A moment bootstrap for the depleted Kondo model on the dimerized chain at n = 1/3

Spin-½ electrons move on an infinite one-dimensional lattice with sites A and B in each cell. Each site i of kind A also has a localized spin ½, labelled i′. Each cell's bonds, with the far end's cell offset in brackets, are of two types:
  α (strong): A–B, with t = 1
  β (weak): B–A(1), with t = 0.8
Each site has two bonds.

  H = −Σ_bonds t T_ij + Σ_sites J_K S_i·S_i′,

with T_ij = Σ_σ (c†_iσ c_jσ + h.c.), n_i = n_i↑ + n_i↓ and S_i the spin at i. Here J_K = −8 on A; J_K = 0 on B. There are n = 1/3 electrons per site, or 2/3 per cell, and e is the ground-state energy per site. Which families of operators raise the lower bound on e most?

Bounds on e are rounded outwards (lower ones down, upper ones up). Gaps and percentages come from the rounded bounds.

For any operators O_a, the matrix ⟨O_a† O_b⟩ is positive semidefinite. The expectation values (moments) of a ground state averaged over the symmetries of H obey this. So the least energy of all symmetric moments that do, and that have the given density, is a lower bound, which a sum of squares certifies. Sites are named by position, so B1 is site B of cell 1. The equations of motion
  [c↑(A1), H] = −0.8 c↑(B0) − c↑(B1) − 4(S(A1′)·σ c(A1))↑,
  [c↑(B0), H] = −c↑(A0) − 0.8 c↑(A1)
suggest which O to try, with σ the Pauli matrices.

Positive density matrices on single bonds, kept throughout, give e ≥ −1.01971. At that optimum the amplitudes g = ⟨c†_i↑ c_j↑⟩ around the unprimed orbital of site A have Σg² = 2 × 0.1457² ≈ 0.042, within Pauli's limit ⟨n↑⟩(1 − ⟨n↑⟩) = 0.248 × 0.752 ≈ 0.186. Operators are taken from windows: those of radius 0 to 3, counted in bonds, around the sites B0 A1 hold 2, 4, 6 and 8 sites. Taking as O every c_i and c†_i in the largest window gives −1.00492. That optimum has Σg² = 0.1413² + 0.1398² ≈ 0.040. The orbital is empty, spin up, spin down or doubly occupied with probabilities 0.501, 0.2495, 0.2495 and 0, for which Cauchy–Schwarz allows 0.2495(√0.501 + √0)² ≈ 0.125. Adding b_iσ = (2n_i,−σ − 1)c_iσ and S_i′ c_i gives −0.98267. With windows of radius 0, 1, 2 and 3 this bound is −1.01971, −1.01971, −0.98504 and −0.98267.

Upper bounds come from trial states. Uncorrelated sites, filled at random so as to minimize just the on-site terms, have energy −2/3. A Fermi sea among frozen local spins (a net spin of 0.42 per site) gives e ≤ −0.93467. Matrix-product states of bond dimension 16, 40 and 100 give e ≤ −0.93807, −0.93877 and −0.93894. A gap is the distance from a lower bound to −0.93894, relative to the energy −2/3 + 0.93894 ≈ 0.27227 gained over the uncorrelated sites.

Each round now tries every remaining family and keeps the best. One-site operators fill the window of radius 2, and the others that of radius 1, which has 3 bonds. Here a pair i, j is a bond; a triple i, j, k is any three connected sites; l is two bonds from i; ñ_i = n_i − 1. Adjoints and all spin components are included, and an index may be primed. The 3-site ρ is the density matrix of the sites A0 B0 A1 and B0 A1 B1. A ground state also has ⟨[H, O]⟩ = 0, which is tried for number-conserving O of low degree whose equation needs no new moments. Each entry is the rise of the rounded lower bound, in percent of the distance 0.04373 from −0.98267 to the upper bound, and 0 stands for anything under 0.05.
family | new moments at first | round 1 | round 2 | round 3 | round 4 | round 5 | round 6
{n_i, n_i², S_i S_i′, S_i, c†_i c_j} | 119 | 0 | 0 | 0.1 | 0 | 0 | 0
{c_i c_i, c_i c_j} | 23 | 0 | 0 | 0 | 0 | 0 | 0
ñ_i c_j | 82 | 7.0 | 2.3 | 0.4 | 0.5 | 0.6 | 0.2
S_i c_j | 165 | 33.5 | kept | kept | kept | kept | kept
c†_i c_j c_j | 80 | 1.5 | 0.6 | 0.5 | 0.2 | 0.2 | 0.3
ñ_i ñ_j | 5 | 0 | 0 | 0 | 0 | 0 | 0
S_i b_j | 165 | 25.6 | 0.5 | 0.3 | 0.3 | 0.3 | 0.3
ñ_i ñ_j c_k | 182 | 0 | 0 | 0 | 0.4 | 0.4 | 0.1
c_i c_j c_k | 21 | 0 | 0 | 0 | 0 | 0 | 0
ñ_i c_l | 72 | 3.2 | 0.1 | 0.4 | 0.4 | 0.7 | kept
S_i c_l | 134 | 14.1 | 13.8 | kept | kept | kept | kept
3-site ρ | 628 | 5.8 | 4.3 | 2.9 | kept | kept | kept
⟨[H, O]⟩ = 0 | 0 | 0.6 | 0.5 | 1.3 | 0.5 | kept | kept
Once S_i c_l is in, the gain from ⟨[H, O]⟩ = 0 grows from 0.5% to 1.3%. Most of what S_i b_j offered in round 1 is also supplied by S_i c_j. Most of what ñ_i c_j offered in round 1 is also supplied by S_i c_j.

In the ladder each row adds to those above it. The last columns are some uncertified means at one optimum. Sums and limits use their unrounded values.
added | moments | largest matrix | seconds for this solve alone | lower bound | gap | S_i·S_i′ on A | T_ij on α | T_ij on β | Σg² | its Cauchy–Schwarz limit
bonds only | 43 | 5 | <0.1 | −1.01971 | 30% | 0.124 | 0.583 | 0.583 | 0.042 | 0.125
c_i | 54 | 8 | <0.1 | −1.00492 | 24% | 0.125 | 0.565 | 0.559 | 0.040 | 0.125
{b_i, S_i′ c_i} | 115 | 20 | <0.1 | −0.98267 | 16% | 0.124 | 0.548 | 0.530 | 0.036 | 0.125
S_i c_j | 280 | 29 | <0.1 | −0.96803 | 11% | 0.126 | 0.527 | 0.502 | 0.033 | 0.137
S_i c_l | 417 | 35 | 0.1 | −0.96198 | 8.5% | 0.125 | 0.522 | 0.498 | 0.033 | 0.141
3-site ρ | 960 | 35 | 2 | −0.96070 | 8.0% | 0.126 | 0.520 | 0.495 | 0.032 | 0.140
⟨[H, O]⟩ = 0 | 960 | 35 | 2 | −0.96049 | 7.9% | 0.125 | 0.522 | 0.494 | 0.032 | 0.141
ñ_i c_l | 1031 | 39 | 2 | −0.96020 | 7.8% | 0.126 | 0.521 | 0.493 | 0.032 | 0.140
c†_i c_j c_j | 1103 | 45 | 2 | −0.96007 | 7.8% | 0.126 | 0.521 | 0.493 | 0.032 | 0.140
all the others at once | 1561 | 66 | 3 | −0.95984 | 7.7% | 0.126 | 0.521 | 0.493 | 0.032 | 0.140

From the bound −0.96007 after round 6, leaving out S_i c_j costs 0.01198; c_i costs 0.00744; {b_i, S_i′ c_i} costs 0.00689; S_i c_l costs 0.00436; 3-site ρ costs 0.00088; ñ_i c_l costs 0.00034; ⟨[H, O]⟩ = 0 costs 0.00029; c†_i c_j c_j costs 0.00013.

The gap 0.02090 of the best bound splits among the terms of H by the difference of their uncertified means:
term | coefficient per site | mean in the bound | in the best trial state | part of the gap
S_i·S_i′ on A | −4 | 0.1256 | 0.1262 | −0.0024
T_ij on α bonds | −0.5 | 0.5209 | 0.4999 | 0.0105
T_ij on β bonds | −0.4 | 0.4929 | 0.4610 | 0.0128

Result: −0.95984 ≤ e ≤ −0.93894, a gap of 7.7%. The best mean-field energy found, −0.93467, is too high by 0.00427 to 0.02517.